Free energy of a spin-1 Heisenberg cluster of seven sites

Quantum spins a, b, c, d, e, f, g of size 1 have H = ΣJ S·S′ = a·e + b·e + c·e + d·e + e·f − (a·f + b·d + c·d + d·g). With ħ and Boltzmann's constant 1, bound F = −T ln Z at T = 1.

Bounds are rounded outwards (lower ones down, upper ones up), and the gaps between them come from the printed numbers.

There are 3⁷ = 2187 states. With X = S(S + 1) = 2, the means mₙ of Hⁿ over them are m₁ = 0, m₂ = ΣJ²XX′/3 = (5×2² + 4×2²)/3 = 12 and, with three triangles, aef, bde and cde, m₃ = (2/3)ΣΠ(JX) − ΣJ³XX′/6 = (2/3)(−3×8) − 4/6 = −50/3. Exact integer traces give the next ones as 392, −39130/27, 546640/27, −3218698/27.

Adding angular momenta, e·(a + b + c + d + f) ≥ −6, −a·f ≥ −1 and −d·(b + c + g) ≥ −3, so H ≥ −10. Likewise e·(a + b + c + d + f) ≤ 5, −a·f ≤ 2 and −d·(b + c + g) ≤ 4, so H ≤ 11.

Z/2187 is the mean over the spectrum of φ(x) = exp(−x), whose derivatives alternate in sign. A Gauss, Radau or Lobatto rule replaces the spectrum by a few weighted nodes with the same first K moments. It fixes none, one or both of those two ends as nodes, and the others are the roots of an orthogonal polynomial. By Hermite's remainder it overestimates Z if it has a node at −10, and otherwise underestimates it.
K = 2: Radau gives (3/28) φ(−10) + (25/28) φ(6/5) ≈ 2360 + 0.3, so F ≥ −15.457.
   Radau gives (121/133) φ(−12/11) + (12/133) φ(11) ≈ 2.708 + 2×10⁻⁶, so F ≤ −8.686.
K = 3: Lobatto gives 0.07041 φ(−10) + 0.8892 φ(43/147) + 0.04036 φ(11) ≈ 1551 + 1 + 7×10⁻⁷, so F ≥ −15.038.
   Gauss, from the roots of 18x² + 25x − 216, gives 0.40172 φ(−4.2275) + 0.59828 φ(2.8386) ≈ 27.54 + 0.04, so F ≤ −11.007.
K = 4: Radau, from the roots of 2001x² − 2280x − 17941, gives 0.02962 φ(−10) + 0.5273 φ(−2.478) + 0.4431 φ(3.618) ≈ 652.4 + 6.3 + 0.01, so F ≥ −14.181.
   Radau, from the roots of 6711x² + 20451x − 68390, gives 0.30055 φ(−5.0610) + 0.6869 φ(2.014) + 0.01254 φ(11) ≈ 47.41 + 0.09 + 2×10⁻⁷, so F ≤ −11.551.
K = 5: Lobatto, from the roots of 17919x² + 5133x − 168136, gives 0.022800 φ(−10) + 0.43567 φ(−3.210) + 0.53616 φ(2.923) + 0.0053689 φ(11) ≈ 502.2 + 10.8 + 0.03 + 9×10⁻⁸, so F ≥ −13.931.
   Gauss, from the roots of x³ + 3.13457x² − 28.3131x − 20.9482, gives 0.12977 φ(−6.8306) + 0.57686 φ(−0.6980) + 0.29337 φ(4.394) ≈ 120.1 + 1.2 + 0.004, so F ≤ −12.488.
K = 6: Radau, from the roots of x³ − 0.712818x² − 23.9293x + 13.5476, gives 0.0142624 φ(−10) + 0.23753 φ(−4.8266) + 0.5517 φ(0.5642) + 0.1965 φ(4.975) ≈ 314.15 + 29.64 + 0.31 + 0.001, so F ≥ −13.532.
   Radau, from the roots of x³ + 5.122x² − 22.26x − 41.20, gives 0.09490 φ(−7.381) + 0.5170 φ(−1.489) + 0.3859 φ(3.748) + 0.002160 φ(11) ≈ 152.3 + 2.3 + 0.009 + 4×10⁻⁸, so F ≤ −12.731.

Twenty traces took 3 s. Gaps are relative to −T ln 2187 − F, which is 5.53 at the last row's midpoint, and some odd K are skipped.
K | F ≥ | F ≤ | gap
6 | −13.532 | −12.731 | 14%
7 | −13.426 | −13.052 | 6.8%
8 | −13.292 | −13.122 | 3.1%
9 | −13.263 | −13.194 | 1.2%
10 | −13.235 | −13.208 | 0.49%
12 | −13.2261 | −13.2232 | 0.052%
14 | −13.22529 | −13.22506 | 0.0042%
16 | −13.225215 | −13.225200 | 0.00027%
17 | −13.2252120 | −13.2252089 | 5.6×10⁻⁵%
For the lower bound at K = 6, the bond-by-bond floor −14 gives −15.100, and the floor −9.98 from a certified diagonalization gives −13.526.

The susceptibility has χT = tr M²e^(−H/T)/Z, with M = ΣSᶻ. The same rules bound that trace, on the spectrum weighted by M², and it is divided by the opposite bound on Z. The mean of M² over all states is ΣX/3 = 14/3, that of M²H is (2/9)ΣJXX′ = 8/9, and higher powers of H give 532/9, −292/3, 19468/9, −2360564/243. With K = 12:
T | F ≥ | F ≤ | χT ≥ | χT ≤
4 | −32.391 | −32.390 | 4.680 | 4.681
2 | −18.639 | −18.638 | 5.415 | 5.416
1 | −13.227 | −13.223 | 7.31 | 7.35
1/2 | −11.33 | −11.25 | 8.17 | 10.26
1/4 | −10.64 | −10.40 | 5.08 | 23.17